A Delsarte–Yudin test of the axes through an eigenspace embedding of the affine polar graph VO⁺(6, 2) as a ground state of (1 − r²)² on ℝP²⁷

N = 64 undirected axes in ℝ²⁸ act as classical particles. Two at an angle θ have the distance r = sin θ. The energy E sums (1 − r²)² over all 2016 pairs, and E₀ is its minimum. The candidate is the axes through the vertices of the affine polar graph VO⁺(6, 2), which is distance-regular with intersection array {35, 16; 1, 20}, projected on the eigenspace −5 of its adjacency matrix and normalized.

Bounds are rounded outwards (lower ones down, upper ones up).

A vertex has 35, 28 others at graph distances 1, 2. The eigenvalue equation for the inner products t_i at distance i reads 35t₁ = −5, 1 + 18t₁ + 16t₂ = −5t₁, so they are −1/7, 1/7. Their squares sum to 16/7 over all vertices, which confirms the dimension 64/(16/7) = 28. For axes these inner products are squared.

With t = cos²θ, a pair has f(t) = t². The zonal polynomials of ℝP²⁷ are P₁ = (28t − 1)/27, P₂ = (320t² − 60t + 1)/261, P₃ = (13056t³ − 5440t² + 480t − 5)/8091, … Decimals are calculated from unrounded values, and then rounded.
t | partners n | f | P₁ | P₂ | P₃
1/49 | 63 | 1/2401 | −1/63 | −73/208887 | 0.00032643
So E/N = ½ Σ n f = 9/686. The candidate's structure factors S_k = 1 + Σ n P_k are S₁ = 0, S₂ = 9728/9947, S₃ = 1.0206, so it's a 1-design. Any configuration's S_k are sums of squares, and for h = Σ c_k P_k,
2E/N = 64c₀ − h(1) + Σ n (f − h) + Σ_(k≥1) c_k S_k.
A bound needs h ≤ f and c₁, c₂, … ≥ 0.

Equality needs h to touch f at the candidate's value of t, tangentially. That takes degree 1, which the design's strength covers. At t = 1/49, f = 1/2401 and f′ = 2/49, so the tangent is h = 5/4802 + (27/686) P₁. The slack f − h = (t − 1/49)² is nonnegative on [0, 1).

Hence E₀/N ≥ (64c₀ − h(1))/2 = (64 × 5/4802 − 97/2401)/2. Both slack sums vanish exactly on the candidate, so it is a ground state, and 0.0131195 ≤ E₀/N ≤ 0.0131196. Newton's products have no negative coefficient on P₁, P₂, …, so the proof works for every f with nonnegative derivatives: the candidate is universally optimal in Cohn and Kumar's sense.